Glauber dynamics of a lattice gas on the sawtooth chain

Every site of the sawtooth chain (each base site has 2 base bonds and 2 slanted bonds; each tip site has 2 slanted bonds) has a particle (●) or none (○). A configuration's weight has a factor 0 per base bond with both ends occupied, 2 per slanted bond with both ends occupied, 1/3 per particle on base sites and 2 per particle on tip sites. At rate 1 each site is redrawn given the rest. Bound the generator's least nonzero decay rate Δ, for all large periodic systems whose length is a multiple of 6 cells.

All bounds and ranges are rounded outwards (lower limits down, upper ones up). The percentage width comes from the printed bounds.

Dobrushin's bound. A one-site difference between two coupled copies heals at rate 1. It spreads to a neighbour no faster than its influence, the total variation by which it changes that neighbour's law. So Δ ≥ 1 − Σ influence. Throughout, outside neighbours are treated as independent, even if shared or adjacent, which only adds cases. A site's law, as one neighbour (the partner) changes, with one row for each value of its odds:
other neighbours | odds ●:○ without the partner | P(●) if the partner is ●, ○ | influence
base site, base bond:
base ●, slanted ●● | 0:1 | 0, 0 | 0
base ○, slanted ●● | 4:3 | 0, 4/7 | 4/7
base ○, slanted ●○ | 2:3 | 0, 2/5 | 2/5
base ○, slanted ○○ | 1:3 | 0, 1/4 | 1/4
base site, slanted bond:
base ●●, slanted ● | 0:1 | 0, 0 | 0
base ○○, slanted ● | 2:3 | 4/7, 2/5 | 6/35
base ○○, slanted ○ | 1:3 | 2/5, 1/4 | 3/20
tip site, slanted bond:
slanted ● | 4:1 | 8/9, 4/5 | 4/45
slanted ○ | 2:1 | 4/5, 2/3 | 2/15
Here weighting base and tip sites 7:2 multiplies each term by the neighbour's weight over the site's, and 1 − max(2·4/7 + (4/7)·2/15, 7·6/35) is about −0.22, so it fails.

Pairs. Minus the generator is a sum H of projectors hₓ = 1 − (conditional average over site x), which commute unless adjacent, so H² ≥ H + Σ{h,h′} over bonds. Also {h,h′} ≥ −c(th + h′/t) for any t > 0, with c the two sites' maximal correlation given the rest. The largest distinct values:
bond | their odds without each other | joint weights | c²
base | 4:3, 4:3 | [[0,4], [4,3]] | 16²/(4·7·4·7) = 16/49
base | 4:3, 2:3 | [[0,4], [2,3]] | 8²/(4·5·2·7) = 8/35
base | 4:3, 1:3 | [[0,4], [1,3]] | 4²/(4·4·1·7) = 1/7
base | 2:3, 2:3 | [[0,2], [2,3]] | 4²/(2·5·2·5) = 4/25
slanted | 2:3, 4:1 | [[16,2], [12,3]] | 24²/(18·15·28·5) = 8/525
slanted | 2:3, 2:1 | [[8,2], [6,3]] | 12²/(10·9·14·5) = 4/175
slanted | 1:3, 4:1 | [[8,1], [12,3]] | 12²/(9·15·20·4) = 1/75
slanted | 1:3, 2:1 | [[4,1], [6,3]] | 6²/(5·9·10·4) = 1/50
So c ≤ 4/7 on base bonds and 0.1512 on slanted bonds. Then weighting base and tip sites 4:1 multiplies each term by the neighbour's weight over the site's, and 1 − max(2·4/7 + (1/2)·0.1512, 8·0.1512) is about −0.22, so it fails.

Clusters. A semidefinite program shares the products in H² among the bonds and the connected sets of k sites, so that each set's Σb{h,h′} + Σah is ≥ 0 for every boundary. Then Δ ≥ 1 − Σa, summed over the sets that contain a site, amid neighbours that do not exclude each other.
k | shapes | boundary cases | Δ ≥ (each a constant) | Δ ≥ (each a depends on the neighbours) | unknowns in the latter | seconds
2 | 2 | 15 | fails (≈ −0.22) | fails (≈ −0.086) | 11 | 0.03
3 | 4 | 81 | 0.155 | 0.218 | 50 | 0.09
4 | 5 | 222 | 0.197 | 0.266 | 94 | 0.5
5 | 9 | 720 | 0.236 | 0.275 | 201 | 4
Without the positive products of non-neighbours, k = 5 gives 0.119.

Upper bound. Δ ≤ ⟨H²⟩/⟨H⟩ for any test function. Take Σεₓuₓ, with u = 1, 0 on ●, ○ and ε having phases in multiples of π/3 whose differences have mean cosine −1 on base bonds and 0 on slanted bonds (averaging over the pattern's symmetric images gives every such bond that mean), of size 4:1 on base and tip sites. With dₓ = hₓuₓ, the ratio is 1 + 2Σ_bonds Re(ε*ε′)⟨dd′⟩/Σ_sites |ε|²⟨d²⟩. Each average lies between its extremes over all boundary conditions of a surrounding patch:
patch | ⟨d²⟩ base | ⟨d²⟩ tip | ⟨dd′⟩ base | ⟨dd′⟩ slanted | Δ ≤
7 sites (0.01 s) | 0.092 to 0.195 | 0.181 to 0.194 | 0.0259 to 0.0762 | −0.026 to −0.0122 | 0.750
10 sites (0.02 s) | 0.107 to 0.154 | 0.186 to 0.193 | 0.0278 to 0.051 | −0.0205 to −0.0142 | 0.666
14 sites (0.04 s) | 0.126 to 0.145 | 0.187 to 0.19 | 0.0361 to 0.045 | −0.0193 to −0.0168 | 0.540
20 sites (0.6 s) | 0.131 to 0.136 | 0.1884 to 0.189 | 0.0387 to 0.0407 | −0.0182 to −0.0175 | 0.477
Per cell, the last is 1 + (−32·0.0387)/(16·0.136 + 0.189). So 0.275 ≤ Δ ≤ 0.477, a width of 42% of the upper bound.